Is there a gap in a qubit chain with the moves 001 ↔ 100 and 011 ↔ 101 ↔ 110?

Each site of an infinite chain has the states |0⟩, |1⟩, and H = Σhᵢ, where hᵢ acts on 3 consecutive sites as P₁ + P₂, with orthogonal projectors on
P₁: 2|001⟩ + 3|100⟩
P₂: 3|011⟩ + 2|101⟩ − |110⟩
Bound Δ, the infimum of the positive spectrum over all finite defects and domain walls between zero-energy states.

Lower bounds on the levels εₘ are rounded down.

The moves conserve the count N(1). Up to period 3, the repeating patterns on which no term acts are 0 and 1.

On 4 sites, h₁+h₂ splits the strings on which it acts into connected classes:
0001 0100 (and 1 more with this spectrum): [[4,6], [6,9]]/13, eigenvalues 0, 1
0011 0101 0110 1001 1010 1100: [[173,78,−39,84,0,0], [78,52,−26,0,0,0], [−39,−26,130,0,78,−39], [84,0,0,182,0,84], [0,0,78,0,52,−26], [0,0,−39,84,−26,139]]/182, characteristic polynomial x²(x − 1)²(33124x² − 66248x + 16357), eigenvalues 0 (×2), 0.289, 1 (×2), 1.71
0111 1011 1101 1110: [[9,6,−3,0], [6,13,4,−3], [−3,4,5,−2], [0,−3,−2,1]]/14, eigenvalues 0 (×2), 5/7, 9/7

On 5 sites, h₁+h₂+h₃ has these classes:
00001 00100 10000: [[4,6,0], [6,13,6], [0,6,9]]/13, eigenvalues 0, 7/13, 19/13
00010 01000: [[4,6], [6,9]]/13, eigenvalues 0, 1
the 10 strings connected to 00011: characteristic polynomial x²(13x − 7)²(x − 1)(13x − 19)²(16562x³ − 66248x² + 73666x − 16357), eigenvalues 0 (×2), 0.294, 7/13 (×2), 1, 19/13 (×2), …
the 10 strings connected to 00111: eigenvalues 0, 0.137, 0.165, 0.391, 0.768, …
01111 10111 11011 11101 11110: [[9,6,−3,0,0], [6,13,4,−3,0], [−3,4,14,4,−3], [0,−3,4,5,−2], [0,0,−3,−2,1]]/14, characteristic polynomial x²(14x − 17)(98x² − 175x + 61), eigenvalues 0 (×2), (25 − √137)/28, 17/14, (25 + √137)/28

Lower bounds. Let εₘ be the least nonzero level of m consecutive terms with open ends. Terms more than 2 apart commute, so their products are ≥ 0, and ‖h‖ ≤ 1. Squaring the block and adding its translates, as Knabe did, then gives Δ ≥ (mεₘ − 2²)/(m − 2), which no length below makes positive. A semidefinite program also looks for a γ for which H² − γH splits into positive m-term pieces and positive distant products, so Δ ≥ γ.
m | largest matrix | εₘ ≥ | in the class of | unknowns in the program | γ | seconds
3 | 10 | 0.1367 | 00111 | 15 | fails (≈ −0.57) | 0.04
4 | 20 | 0.0990 | 000111 | 91 | fails (≈ −0.27) | 0.05
5 | 35 | 0.0867 | 0000111 | 422 | none | 0.2
6 | 70 | 0.0977 | 00000111 | – | not run | 0.03
7 | 126 | 0.0855 | 000000111 | – | not run | 0.06
8 | 252 | 0.0797 | 0011111111 | – | not run | 0.2

Upper bounds. H maps a finite defect in such patterns only to other shapes and positions of it, and any positive level among these is at least Δ (z is the Bloch phase per step, tried at ±1). A search of hundreds of defects for low levels gave these examples:
- …000 1 000… only hops, in steps of 2. On it 13H = 13 + 6z + 6z⁻¹. At z = −1 this is 1/13.
- …111 0 111… only hops, in steps of 1. On it 14H = 14 + 4z + 4z⁻¹ − 3z² − 3z⁻². Its rank is 0 at z = −1 but 1 at z = 1. So a band rises continuously from zero, as about 1.1 times the squared change in wave number.

Hence Δ = 0, and no block of any length could give a positive bound.